Three-index conditions on a few orbitals: H₃SiF, (8e, 8o)

The model geometry is C3v, with these bond lengths in Å: Si–F 1.62; each Si–H 1.49. Angle: H1–Si–H2 110°. H is the Coulomb Hamiltonian of 8 electrons in the 8 natural orbitals of a ¹A′ CASSCF/cc-pVDZ solution, with 9 inner orbitals (7 a′, 2 a″) kept full. This finite model is defined by its integrals in double precision, and its lower bounds say nothing about the continuum.

Orbitals (Cs labels; main atomic weights; outer means beyond the valence shells):
1 (a′): σ(Si–F); F 2p 42%, Si 3s 36%
2 (a′): σ(Si–F, Si–H); F 2p 34%, H 1s 31%, Si 3p 16%
3 (a′): σ(Si–H1); H1 1s 40%, Si 3p 37%
4 (a″): σ(Si–H2, Si–H3); H2/H3 1s 60%, Si 3p 37%
5 (a′): σ*(Si–F, Si–H); Si 3s 49%, H 1s 46%
6 (a′): σ*(Si–H1); Si 3p 50%, H1 1s 25%, non-valence 10%
7 (a″): σ*(Si–H2, Si–H3); Si 3p 50%, H2/H3 1s 38%, non-valence 10%
8 (a′): partly outer

The determinant Φ with occupations |22220000⟩ lies at −390.1615 hartree. E is H's lowest singlet eigenvalue, in millihartree (mEh) from there, and −E will be called the correlation energy. On which orbitals must T1 and T2′ be imposed to mend the DQG lower bound?

Energy bounds are rounded outwards (lower ones down, upper ones up). The gaps and percentages that follow come from the printed numbers.

⟨H⟩ is linear in the one- and two-electron density matrices (the moments), so its minimum under conditions that every state obeys is a lower bound, here certified in interval arithmetic. The minimizing moments are called the optimum. With annihilators a, occupations n = a†a and their total N, ⟨B†B⟩ ≥ 0 for any linear combination B of monomials aa (D), a†a† (Q) or a†a (G). For aaa (T1) or a†aa (T2), the three-electron terms cancel in ⟨B†B + BB†⟩ ≥ 0. T2′ is ⟨B†B + CC†⟩ ≥ 0, where C is of type a†aa and B adds single annihilators to it. The moments are spin-invariant, and obey the sum rules ⟨X(N − 8)⟩ = ⟨XS_z⟩ = 0 for X = 1 or a†a.

Full CI (924 ¹A′ functions) gives a state Ψ with the leading weights |22220000⟩ 0.965, |21121100⟩ 0.0025, |21211010⟩ 0.0025, |22020200⟩ 0.0025, |22200020⟩ 0.0025, |22111010⟩ 0.0024 and occupations 1.988, 1.984, 1.978, 1.978, 0.028, 0.016, 0.016, 0.012. Ψ proves E ≤ −59.3563 and is numerically exact, so a lower bound's gap to that is its own slack. DQG gives E ≥ −64.74 in 0.2 s, a gap of 5.3837 mEh, or 9.1% of the correlation energy.

Restricted to k orbitals, T1 and T2′ are matrices with one row for each operator, or k(2k² − k + 1) spin-adapted rows. The DQG optimum, with (uncertified) occupations 1.985, 1.982, 1.977, 1.977, 0.028, 0.019, 0.019, 0.013, violates them by over 10⁻⁵ on 4 of the 28 pairs, 30 of the 56 triples and 62 of the 70 quadruples of orbitals. An eigenvalue is the least value of a condition's mean square over B with coefficients of norm 1. Each line below adds the conditions on one of the most violated sets to DQG, or on all sets of a size at once, as separate matrices.
orbitals | rows | lowest eigenvalue | E ≥ | DQG gap closed
{1,8} | 14 | −0.00056 | −64.73 | 0.2%
{1,2} | 14 | −0.00048 | −64.71 | 0.6%
{3,4,5} | 48 | −0.0018 | −64.66 | 1.5%
{1,2,6} | 48 | −0.0015 | −64.66 | 1.5%
{1,2,7} | 48 | −0.0015 | −64.67 | 1.3%
{1,2,5,8} | 116 | −0.0038 | −63.73 | 19%
{1,3,5,6} | 116 | −0.0034 | −64.55 | 3.5%
{1,4,5,7} | 116 | −0.0026 | −64.66 | 1.5%
{1,2,3,7} | 116 | −0.0023 | −64.46 | 5.2%
all pairs | 392 | – | −64.67 | 1.3%
all triples | 2688 | – | −64.31 | 8.0%
all quadruples | 8120 | – | −63.06 | 31%

Now grow the best of those quadruples, 1 [σ(Si–F)], 2 [σ(Si–F, Si–H)], 5 [σ*(Si–F, Si–H)] and 8 [partly outer], by adding each time the orbital that exposes the lowest eigenvalue. The DQG optimum violates T1 on the set. For B = a₈↓a₂↑a₁↑ (braces are anticommutators), {B†, B} = n₁↑n₂↑n₈↓ + (1−n₁↑)(1−n₂↑)(1−n₈↓) = 1 − n₁↑ − n₂↑ − n₈↓ + n₁↑n₂↑ + n₁↑n₈↓ + n₂↑n₈↓ has the mean 0.0005 in Ψ, but −0.0006 in that optimum.
The DQG optimum violates T2′ on the set. Take B₁ = a†₂↓a₈↑a₁↑ and B₂ = a†₁↓a₅↑a₁↑.
rounded mean of | Ψ | DQG
{B₁†, B₁} = n₁↑(1−n₂↓)n₈↑ + (1−n₁↑)n₂↓(1−n₈↑) = n₂↓ − n₁↑n₂↓ + n₁↑n₈↑ − n₂↓n₈↑ | 0.0042 | 0.0044
{B₂†, B₂} = n₁↑(1−n₁↓)n₅↑ + (1−n₁↑)n₁↓(1−n₅↑) | 0.0031 | 0.0001
{B₁†, B₂} = −[n₁↑ + (1−n₁↑)]a†₁↓a†₈↑a₅↑a₂↓ = −a†₁↓a†₈↑a₅↑a₂↓ | −0.0017 | −0.0021
In the last column the cross term's size exceeds the Cauchy–Schwarz limit √(0.0044×0.0001) = 0.0007. For B = B₁ + 2B₂, ⟨B†B + BB†⟩ = 0.0044 + 4×0.0001 − 4×0.0021 = −0.0036, against 0.0098 in Ψ. With 116 rows on {1,2,5,8} (0.3 s), E ≥ −63.73: 19% of the DQG gap is closed.

Adding orbital 3, 4, 6 or 7 would expose an eigenvalue of −0.0012, −0.00049, −0.0014 or −0.00092, so 6 [σ*(Si–H1)] is next. The previous optimum violates T1 on the enlarged set. Take B₁ = a₈↑a₆↑a₂↑, B₂ = a₆↑a₅↑a₁↑ and B₃ = a₈↑a₆↑a₁↑.
rounded mean of | Ψ | optimum
{B₁†, B₁} = n₂↑n₆↑n₈↑ + (1−n₂↑)(1−n₆↑)(1−n₈↑) = 1 − n₂↑ − n₆↑ − n₈↑ + n₂↑n₆↑ + n₂↑n₈↑ + n₆↑n₈↑ | 0.00399 | 0.00360
{B₂†, B₂} = n₁↑n₅↑n₆↑ + (1−n₁↑)(1−n₅↑)(1−n₆↑) | 0.00316 | 0.00313
{B₃†, B₃} = n₁↑n₆↑n₈↑ + (1−n₁↑)(1−n₆↑)(1−n₈↑) | 0.00276 | 0.00238
{B₁†, B₂} = −[n₆↑ + (1−n₆↑)]a†₂↑a†₈↑a₅↑a₁↑ = −a†₂↑a†₈↑a₅↑a₁↑ | −0.00157 | −0.00158
{B₁†, B₃} = [n₆↑n₈↑ − (1−n₆↑)(1−n₈↑)]a†₂↑a₁↑ = −(1 − n₆↑ − n₈↑)a†₂↑a₁↑ | −0.00175 | −0.00153
{B₂†, B₃} = −[n₁↑n₆↑ − (1−n₁↑)(1−n₆↑)]a†₅↑a₈↑ = (1 − n₁↑ − n₆↑)a†₅↑a₈↑ | −0.00124 | −0.00163
For B = B₁ + B₂ + B₃, the last column gives ⟨B†B + BB†⟩ = 0.00360 + 0.00313 + 0.00238 − 2×0.00158 − 2×0.00153 − 2×0.00163 = −0.00037, against 0.00079 in Ψ.
The previous optimum violates T2′ on the enlarged set. Take B₁ = a†₂↓a₅↑a₂↑, B₂ = a†₁↓a₅↑a₁↑ and B₃ = a†₆↓a₆↑a₅↑.
rounded mean of | Ψ | optimum
{B₁†, B₁} = n₂↑(1−n₂↓)n₅↑ + (1−n₂↑)n₂↓(1−n₅↑) = n₂↓ − n₂↑n₂↓ + n₂↑n₅↑ − n₂↓n₅↑ | 0.00487 | 0.00345
{B₂†, B₂} = n₁↑(1−n₁↓)n₅↑ + (1−n₁↑)n₁↓(1−n₅↑) | 0.00312 | 0.00233
{B₃†, B₃} = n₅↑n₆↑(1−n₆↓) + (1−n₅↑)(1−n₆↑)n₆↓ | 0.00112 | 0.00022
{B₁†, B₂} = [n₅↑ + (1−n₅↑)]a†₁↓a†₂↑a₂↓a₁↑ = a†₁↓a†₂↑a₂↓a₁↑ | −0.00197 | −0.00260
{B₁†, B₃} = −[n₅↑ + (1−n₅↑)]a†₂↑a†₆↓a₆↑a₂↓ = −a†₂↑a†₆↓a₆↑a₂↓ | −0.00016 | −0.00056
{B₂†, B₃} = −[n₅↑ + (1−n₅↑)]a†₁↑a†₆↓a₆↑a₁↓ = −a†₁↑a†₆↓a₆↑a₁↓ | −0.00014 | −0.00059
For B = B₁ + B₂ + B₃, the last column gives ⟨B†B + BB†⟩ = 0.00345 + 0.00233 + 0.00022 − 2×0.00260 − 2×0.00056 − 2×0.00059 = −0.00150, against 0.00457 in Ψ. With 230 rows on {1,2,5,6,8} (0.5 s), E ≥ −63.50: 23% of the DQG gap is closed.

Adding orbital 3, 4 or 7 would expose an eigenvalue of −0.0036, −0.0017 or −0.0014, so 3 [σ(Si–H1)] is next. The previous optimum violates T1 on the enlarged set. Take B₁ = a₅↑a₃↑a₁↑, B₂ = a₆↑a₂↑a₁↑, B₃ = a₆↑a₃↑a₁↑ and B₄ = a₆↑a₃↑a₂↑.
rounded mean of | Ψ | optimum
{B₁†, B₁} = n₁↑n₃↑n₅↑ + (1−n₁↑)(1−n₃↑)(1−n₅↑) = 1 − n₁↑ − n₃↑ − n₅↑ + n₁↑n₃↑ + n₁↑n₅↑ + n₃↑n₅↑ | 0.00733 | 0.00661
{B₂†, B₂} = n₁↑n₂↑n₆↑ + (1−n₁↑)(1−n₂↑)(1−n₆↑) | 0.00613 | 0.00470
{B₃†, B₃} = n₁↑n₃↑n₆↑ + (1−n₁↑)(1−n₃↑)(1−n₆↑) | 0.00235 | 0.00161
{B₄†, B₄} = n₂↑n₃↑n₆↑ + (1−n₂↑)(1−n₃↑)(1−n₆↑) | 0.00188 | 0.00110
{B₁†, B₂} = [n₁↑ + (1−n₁↑)]a†₃↑a†₅↑a₆↑a₂↑ = a†₃↑a†₅↑a₆↑a₂↑ | −0.00276 | −0.00278
{B₁†, B₃} = [n₁↑n₃↑ − (1−n₁↑)(1−n₃↑)]a†₅↑a₆↑ = −(1 − n₁↑ − n₃↑)a†₅↑a₆↑ | 0.00233 | 0.00206
{B₁†, B₄} = [n₃↑ + (1−n₃↑)]a†₁↑a†₅↑a₆↑a₂↑ = a†₁↑a†₅↑a₆↑a₂↑ | 0.00000 | 0.00002
{B₂†, B₃} = [n₁↑n₆↑ − (1−n₁↑)(1−n₆↑)]a†₂↑a₃↑ = −(1 − n₁↑ − n₆↑)a†₂↑a₃↑ | 0.00109 | 0.00064
{B₂†, B₄} = −[n₂↑n₆↑ − (1−n₂↑)(1−n₆↑)]a†₁↑a₃↑ = (1 − n₂↑ − n₆↑)a†₁↑a₃↑ | 0.00076 | −0.00037
{B₃†, B₄} = [n₃↑n₆↑ − (1−n₃↑)(1−n₆↑)]a†₁↑a₂↑ = −(1 − n₃↑ − n₆↑)a†₁↑a₂↑ | 0.00076 | 0.00095
For B = B₁ + B₂ − 2B₃ + 2B₄, the last column gives ⟨B†B + BB†⟩ = 0.00661 + 0.00470 + 4×0.00161 + 4×0.00110 − 2×0.00278 − 4×0.00206 + 4×0.00002 − 4×0.00064 − 4×0.00037 − 8×0.00095 = −0.00321, against 0.00814 in Ψ.
The previous optimum violates T2′ on the enlarged set. Take B₁ = a†₆↓a₅↑a₃↑, B₂ = a†₅↓a₆↑a₂↑, B₃ = a†₅↓a₆↑a₁↑ and B₄ = a†₆↓a₆↑a₃↑, with {B₁†, B₂} = {B₁†, B₃} = 0.
rounded mean of | Ψ | optimum
{B₁†, B₁} = n₃↑n₅↑(1−n₆↓) + (1−n₃↑)(1−n₅↑)n₆↓ = n₆↓ + n₃↑n₅↑ − n₃↑n₆↓ − n₅↑n₆↓ | 0.01087 | 0.00951
{B₂†, B₂} = n₂↑(1−n₅↓)n₆↑ + (1−n₂↑)n₅↓(1−n₆↑) | 0.00624 | 0.00462
{B₃†, B₃} = n₁↑(1−n₅↓)n₆↑ + (1−n₁↑)n₅↓(1−n₆↑) | 0.00566 | 0.00397
{B₄†, B₄} = n₃↑n₆↑(1−n₆↓) + (1−n₃↑)(1−n₆↑)n₆↓ | 0.00397 | 0.00295
{B₁†, B₄} = [n₃↑(1−n₆↓) − (1−n₃↑)n₆↓]a†₅↑a₆↑ = (n₃↑ − n₆↓)a†₅↑a₆↑ | 0.00388 | 0.00300
{B₂†, B₃} = [(1−n₅↓)n₆↑ − n₅↓(1−n₆↑)]a†₂↑a₁↑ = −(n₅↓ − n₆↑)a†₂↑a₁↑ | 0.00016 | 0.00089
{B₂†, B₄} = −[n₆↑ + (1−n₆↑)]a†₂↑a†₆↓a₅↓a₃↑ = −a†₂↑a†₆↓a₅↓a₃↑ | 0.00246 | 0.00214
{B₃†, B₄} = −[n₆↑ + (1−n₆↑)]a†₁↑a†₆↓a₅↓a₃↑ = −a†₁↑a†₆↓a₅↓a₃↑ | −0.00178 | −0.00184
For B = B₁ + 2B₂ − 2B₃ − 3B₄, the last column gives ⟨B†B + BB†⟩ = 0.00951 + 4×0.00462 + 4×0.00397 + 9×0.00295 − 6×0.00300 − 8×0.00089 − 12×0.00214 − 12×0.00184 = −0.00246, against 0.01876 in Ψ. With 402 rows on {1,2,3,5,6,8} (1.3 s), E ≥ −61.71: 56% of the DQG gap is closed.

Adding orbital 4 or 7 would expose an eigenvalue of −0.0017 or −0.0021, so 7 [σ*(Si–H2, Si–H3)] is next. With 644 rows on {1,2,3,5,6,7,8} (2.0 s), E ≥ −60.887: 72% of the DQG gap is closed.

Orbital 4 [σ(Si–H2, Si–H3)] comes last. With 968 rows on {1,2,3,4,5,6,7,8} (4.3 s), E ≥ −59.3788: 99.6% of the DQG gap is closed, and 0.0225 mEh (0.038% of the correlation energy) is left.

Leaving one orbital out loses part of the full gain, from DQG to T1 and T2′ on all orbitals:
orbital | occupation in Ψ | E ≥ | share of the full gain lost
1 [σ(Si–F)] | 1.988 | −61.65 | 42%
2 [σ(Si–F, Si–H)] | 1.984 | −61.79 | 45%
3 [σ(Si–H1)] | 1.978 | −61.45 | 39%
4 [σ(Si–H2, Si–H3)] | 1.978 | −60.887 | 28%
5 [σ*(Si–F, Si–H)] | 0.028 | −61.60 | 41%
6 [σ*(Si–H1)] | 0.016 | −61.50 | 40%
7 [σ*(Si–H2, Si–H3)] | 0.016 | −61.086 | 32%
8 [partly outer] | 0.012 | −60.817 | 27%

So 6 of the 8 orbitals, with 42% of the rows, bring 57% of what all 8 gain.